Quantum bond vibrations in the dianion of triafulvene, C₄H₄²⁻

In a Su–Schrieffer–Heeger model without Coulomb terms, 6 π electrons in all, each of spin ½, move on 4 carbon atoms, bonded along 1–2–3–4–2. The one-electron matrix h has −t on each of the 4 bonds, and each t is the coordinate of its own untruncated oscillator, with the potential (t − 1)²/κ and the quantum ω. In units of an unstrained bond's hopping, κ = 0.4 and ω = 0.05. Enclose the ground energy E, counted from the free oscillators' zero-point energy.

Bounds are rounded outwards (lower ones down, upper ones up), and both terms of a bond's energy are rounded so as to lower it. The tables' gaps come from the printed numbers.

At t = 1, det(x + h) = (x + 1)(x³ − x² − 3x + 1). The occupied Hückel levels are −2.170, −0.311, 1.000, which give −2.962. A Lewis structure that doubles 1–2, at t = 1.4, gives E ≤ −1·2.4 = −2.4.

At any geometry the electrons' energy is at least −tr|X| + 2μ, with X = h − μ, and tr|X| ≤ tr(A + XA⁻¹X)/2 for every matrix A > 0. That is quadratic in the t's, so H lies above a set of softened harmonic oscillators. For μ = 0 and a diagonal A, each atom adds −A/2. A bond gains −ct², with c the mean of 1/A on its two atoms, and its ground energy is −c/(1 − κc) + (ω/2)(√(1 − κc) − 1).
A = 1.8, as in McClelland's bound, gives E ≥ −4·0.9 − 4(0.7143 + 0.003) = −6.4692. Better, take A = 1.3 on the one atom with one bond, 1.8 on the two atoms with two bonds and 2.2 on the one atom with three bonds:
one bond of type 1–3: c = 175/286, 1 − κc = 108/143, energy −0.8102 − 0.0033
one bond of type 2–2: c = 5/9, 1 − κc = 7/9, energy −0.7143 − 0.003
two bonds of type 2–3: c = 50/99, 1 − κc = 79/99, energy −0.633 − 0.0027
So E ≥ −(1·1.3 + 2·1.8 + 1·2.2)/2 − 1·0.8135 − 1·0.7173 − 2·0.6357 = −6.3522.

From above, relaxing the bonds to t = 1 + κp, with p the bond order, moves the levels to −2.48, −0.33, 0.92, at an elastic cost of 0.411. From the unrounded levels, that determinant gives E ≤ −3.3718, and mixing in states with one phonon and one electron–hole pair gives E ≤ −3.3799 (20 ms). The unrounded levels' HOMO–LUMO gap goes from 0.481 to 0.969. The tables give upper minus lower bound relative to the upper bound's gain over Hückel, here 0.4179. The choice A = |X|, with μ at the Fermi level, makes the inequality exact at one geometry. At the relaxed one its diagonal is 1.66, 1.94, 1.50, 1.50. The first two rows are worked above, and each later bound is a separate certificate with a full matrix A.
A | E ≥ | gap
a number | −6.4692 | 739%
by number of bonds | −6.3522 | 711%
|X| with every t ≈ 1.15 | no bound: the oscillators are unstable | undefined
|X| at the relaxed geometry | −3.4028 | 5.5%
optimized (50 ms) | −3.4025 | 5.4%

At the relaxed geometry the comparison potential touches the true one and is convex, so for classical nuclei that geometry is the global minimum (to 10⁻⁶ in energy). The optimized A leaves frequencies of 0.59, 0.62, 0.75, 0.83 times ω. Against the determinant it loses 0.0307, 1.0% of that in the potential's minimum and 99.0% in zero-point energy, while the phonon admixture gains 0.0081. Uncertified:
bonds | Hückel p | relaxed t | mean t in the lower bound
1–2 | 0.76 | 1.30 | 1.30
2–3, 2–4 | 0.45 | 1.18 | 1.18
3–4 | −0.18 | 0.92 | 0.93

one change | range of relaxed t | E ≥, relaxed A | E ≥, optimized A | E ≤ | gap
ω = 0.03 | as above | −3.391 | −3.391 | −3.376 | 3.6%
ω = 0.3 | as above | −3.558 | −3.547 | −3.412 | 30%
ω = 0.5 | as above | −3.682 | −3.654 | −3.430 | 48%
ω = 1 | as above | −3.991 | −3.893 | −3.464 | 85%
κ = 0.1 | 0.98 to 1.08 | −3.0749 | −3.0748 | −3.0672 | 7.2%
κ = 0.2 | 0.96 to 1.15 | −3.186 | −3.186 | −3.171 | 7.2%
κ = 0.3 | 0.94 to 1.23 | −3.295 | −3.295 | −3.275 | 6.4%
κ = 1.2 | 0.74 to 1.87 | −4.268 | −4.265 | −4.215 | 4.0%
κ = 1.5 | 0.65 to 2.07 | unstable | −4.598 | −4.531 | 4.3%